Is there a bond in the 5gσ state of CH⁶⁺?

An electron in ℝ³ has H = −½Δ − 6/r_A − 1/r_B in atomic units, with A and B fixed R apart. In ξ = (r_A+r_B)/R and η = (r_B−r_A)/R, the level that becomes 5g in the united atom, 5gσ, has axial angular momentum m = 0, no node in ξ and 4 nodes in η. With its energy E(R), does W = E + 6/R have a well, or dip under its limit at infinite R?

Bounds are rounded outwards (lower ones down, upper ones up), with the well's depth rounded down and distances after "good to" up. The percentage comes from the printed numbers.

1sσ, 2pσ, 3dσ, 4fσ and 5gσ never cross, so at large R they end at −18 (n = 1 on A), −9/2 (n = 2 on A), −2 (n = 3 on A), −9/8 (n = 4 on A) and −18/25 (n = 5 on A), 5gσ with parabolic numbers n₁ = 0, n₂ = 4. There W ≈ −18/25 + 5/R − 5/R² − 25/R³ (uncertified), which repels at long range through the charges 1 and 5 of the fragments.

With E = −2p²/R², 2r_Ar_B(H−E) is the sum of X = −∂(ξ²−1)∂ + p²(ξ²−1) − 7Rξ on ξ > 1 and Y = −∂(1−η²)∂ + p²(1−η²) − 5Rη on |η| < 1. X's lowest eigenvalue α and Y's fifth β grow with p and cancel at the level, so 5gσ lies above a trial energy exactly when α + β > 0 there. On Laguerre and Legendre series, X and Y are diagonal plus a sum of squares. Dropping the squares beyond a cut gives exact floors under α and β, and zeroing the coefficients beyond it gives ceilings.
An uncertified scan of the curve suggests three distances, and their energies the trial value W = −0.507, where p² = 3R + 0.2535R²:
R = 8, p² ≈ 40.224: α ≥ −47.3 and β ≥ 47.5, so α + β ≥ 0.2.
R = 10, p² ≈ 55.350: α ≤ −59.38 and β ≤ 59.35, so α + β ≤ −0.03.
R = 12, p² ≈ 72.504: α ≥ −71.46 and β ≥ 71.50, so α + β ≥ 0.04.
So W is under −0.507 at 10 but above it at 8 and 12, and has a minimum between. Shorter cuts at N Laguerre and L Legendre terms show how many that takes:
N | L | W(8) ≥ | W(10) ≤ | W(12) ≥ | well? | time
2 | 6 | −4.2221 | −0.2518 | −9.8296 | undecided | 5 ms
2 | 8 | −0.6458 | −0.4479 | −3.8513 | undecided | 5 ms
2 | 10 | −0.5208 | −0.5065 | −0.8045 | undecided | 5 ms
2 | 12 | −0.5051 | −0.5083 | −0.5135 | undecided | 5 ms
3 | 12 | −0.4939 | −0.5089 | −0.5051 | yes | 5 ms
3 | 14 | −0.4920 | −0.5091 | −0.5049 | yes | 6 ms

Closer triples narrow it. W(9.6) is at least 1.2×10⁻⁵ under W(9.4) and 0.00017 under W(9.8). W(9.5) is at least 2.0×10⁻⁶ under W(9.48) and 2.3×10⁻⁷ under W(9.52). W(9.508) is at least 9.7×10⁻⁹ under W(9.506) and 1.2×10⁻⁸ under W(9.51). So a minimum lies within 0.002 of 9.508, where W ≤ −0.50963.

Here are more enclosures along 5gσ. The kinetic energy T, and W's slope, which the virial theorem gives as −(W+T)/R from unrounded values, are uncertified.
R | E | W + 18/25 | T | slope
5.7 | [−1.294, −1.293] | [0.478, 0.480] | 1.40 | −0.20
7.6 | [−1.2631, −1.2630] | [0.2463, 0.2465] | 0.910 | −0.057
9.6 | [−1.1347, −1.1346] | [0.2103, 0.2104] | 0.505 | 0.00048
12 | [−1.0049, −1.0048] | [0.2151, 0.2152] | 0.484 | 0.0018
15 | [−0.9018, −0.9017] | [0.2182, 0.2183] | 0.494 | 0.00052
21.3 | [−0.7821, −0.7820] | [0.2195, 0.2197] | 0.499 | 7.4×10⁻⁵
24 | [−0.7728, −0.7727] | [0.1972, 0.1973] | 0.706 | −0.0076

To cover the gaps between these points, note that the product RE falls as R grows, with slope −T. So a floor under E at R keeps W ≥ −0.517 inwards as far as (RE + 6)/(−0.517):
E(21.3) ≥ −0.783 gives RW ≥ −10.6779, good to 20.66.
E(20.66) ≥ −0.791 gives RW ≥ −10.34206, good to 20.01.
E(20.01) ≥ −0.801 gives RW ≥ −10.02801, good to 19.4.
E(19.4) ≥ −0.81 gives RW ≥ −9.714, good to 18.79.
E(18.79) ≥ −0.82 gives RW ≥ −9.4078, good to 18.2.
E(18.2) ≥ −0.831 gives RW ≥ −9.1242, good to 17.65.
E(17.65) ≥ −0.841 gives RW ≥ −8.84365, good to 17.11.
E(17.11) ≥ −0.852 gives RW ≥ −8.57772, good to 16.6.
E(16.6) ≥ −0.863 gives RW ≥ −8.3258, good to 16.11.
E(16.11) ≥ −0.874 gives RW ≥ −8.08014, good to 15.63.
In all, 48 steps reach 0, the shortest 0.13 long at R = 9.67. W ≥ −0.511 takes 113 steps (0.5 s). W ≥ −0.5099 takes 231 steps (1.0 s).

So the least W for R ≤ 21.3 is in [−0.5099, −0.50963], a gap of 2.9% of the depth 0.00922 that comes next. Leaving the well outwards costs at least 0.00922 hartree, as W(21.3) ≥ −0.50041. Its bottom is at least 0.21 above −18/25, so this well is only metastable.